Glauber dynamics of the Ising model with mixed couplings in a field on the rectangular lattice

Every site of the rectangular lattice (each site has 2 horizontal bonds and 2 vertical bonds) has a spin + or −. A configuration's weight has a factor 3/2 per horizontal bond with equal spins, 3/4 per vertical bond with equal spins and 3 per +. At rate 1 each site is redrawn given the rest. Bound the generator's least nonzero decay rate Δ, for all large periodic systems whose sides are multiples of 6 cells.

All bounds and ranges are rounded outwards (lower limits down, upper ones up). The percentage width comes from the printed bounds.

Dobrushin's bound. A one-site difference between two coupled copies heals at rate 1. It spreads to a neighbour no faster than its influence, the total variation by which it changes that neighbour's law. So Δ ≥ 1 − Σ influence. Throughout, outside neighbours are treated as independent, even if shared or adjacent, which only adds cases. A site's law, as one neighbour (the partner) changes, with one row for each value of its odds:
other neighbours | odds +:− without the partner | P(+) if the partner is +, − | influence (decimals rounded up)
horizontal bond:
horizontal +, vertical ++ | 81:32 | 243/307, 27/43 | 0.1637
horizontal +, vertical +− | 9:2 | 27/31, 3/4 | 15/124
horizontal +, vertical −− | 8:1 | 12/13, 16/19 | 20/247
horizontal −, vertical ++ | 9:8 | 27/43, 3/7 | 60/301
horizontal −, vertical +− | 2:1 | 3/4, 4/7 | 5/28
horizontal −, vertical −− | 32:9 | 16/19, 64/91 | 240/1729
vertical bond:
horizontal ++, vertical + | 81:16 | 243/307, 27/31 | 756/9517
horizontal ++, vertical − | 9:1 | 27/31, 12/13 | 21/403
horizontal +−, vertical + | 9:4 | 27/43, 3/4 | 21/172
horizontal +−, vertical − | 4:1 | 3/4, 16/19 | 7/76
horizontal −−, vertical + | 1:1 | 3/7, 4/7 | 1/7
horizontal −−, vertical − | 16:9 | 4/7, 64/91 | 12/91
Here 1 − (2·60/301 + 2·1/7) gives Δ ≥ 95/301.

Pairs. Minus the generator is a sum H of projectors hₓ = 1 − (conditional average over site x), which commute unless adjacent, so H² ≥ H + Σ{h,h′} over bonds. Also {h,h′} ≥ −c(h + h′), with c the two sites' maximal correlation given the rest. The largest distinct values:
bond | their odds without each other | joint weights | c²
horizontal | 9:8, 9:8 | [[81,48], [48,64]] | 2880²/(129·112·129·112) = 3600/90601
vertical | 1:1, 1:1 | [[3,4], [4,3]] | 7²/(7·7·7·7) = 1/49
So the largest c on each bond equals the largest influence, and this gains nothing on Dobrushin.

The coefficient of h may depend on the other sites, which h leaves alone. An exact check shows {h,h′} + ah + a′h′ ≥ 0 with these a, listed by the site's odds without its partner, for partner +, −:
vertical bond: 81:16 → 0.07, 0.15; 9:1 → 0.05, 0.11; 9:4 → 0.1, 0.2; 16:9 → 0.1, 0.2; 4:1 → 0.08, 0.18; 1:1 → 0.1, 0.2
horizontal bond: 81:32 → 0.2, 0.1; 9:2 → 0.18, 0.06; 9:8 → 0.25, 0.18; 32:9 → 0.19, 0.07; 8:1 → 0.16, 0; 2:1 → 0.22, 0.13
Over its bonds, a site's a add up, for example, to 2·0.07 + 2·0.2 = 0.54 amid horizontal ++, vertical ++; 0.15 + 0.05 + 2·0.18 = 0.56 amid horizontal ++, vertical +−; 2·0.1 + 0.1 + 0.25 = 0.55 amid horizontal +−, vertical ++; 0.2 + 0.08 + 0.06 + 0.22 = 0.56 amid horizontal +−, vertical +−; 2·0.18 + 0.19 + 0 = 0.55 amid horizontal +−, vertical −−; 2·0.1 + 2·0.18 = 0.56 amid horizontal −−, vertical ++; 0.1 + 0.2 + 2·0.13 = 0.56 amid horizontal −−, vertical +−. The largest possible sum is 0.56, so Δ ≥ 0.44.

Clusters. A semidefinite program shares the products in H² among the bonds and the connected sets of k sites, so that each set's Σb{h,h′} + Σah is ≥ 0 for every boundary. Then Δ ≥ 1 − Σa, summed over the sets that contain a site.
k | shapes | boundary cases | Δ ≥ (each a constant) | Δ ≥ (each a depends on the neighbours) | unknowns in the latter | seconds
2 | 2 | 42 | 0.315 | 0.466 | 24 | 0.03
3 | 3 | 312 | 0.347 | 0.484 | 113 | 0.5
4 | 9 | 2428 | 0.386 | 0.492 | 359 | 38
Without the positive products of non-neighbours, k = 4 gives 0.482.

Upper bound. Δ ≤ ⟨H²⟩/⟨H⟩ for any test function. Take Σεₓuₓ, with u = 1, −1 on +, − and ε changing sign across vertical bonds only. With dₓ = hₓuₓ, the ratio is 1 + 2Σ_bonds Re(ε*ε′)⟨dd′⟩/Σ_sites |ε|²⟨d²⟩. Each average lies between its extremes over all boundary conditions of a surrounding patch:
patch | ⟨d²⟩ | ⟨dd′⟩ horizontal | ⟨dd′⟩ vertical | Δ ≤
8 sites (0.03 s) | 0.586 to 0.802 | −0.135 to −0.075 | 0.0443 to 0.0797 | 0.703
10 sites (0.02 s) | 0.624 to 0.774 | −0.133 to −0.084 | 0.0494 to 0.0785 | 0.656
14 sites (0.06 s) | 0.64 to 0.735 | −0.127 to −0.095 | 0.0562 to 0.0731 | 0.589
20 sites (2 s) | 0.667 to 0.715 | −0.115 to −0.098 | 0.0583 to 0.0667 | 0.563
Per cell, the last is 1 + (−2·0.098 − 2·0.0583)/(0.715). So 0.492 ≤ Δ ≤ 0.563, a width of 13% of the upper bound.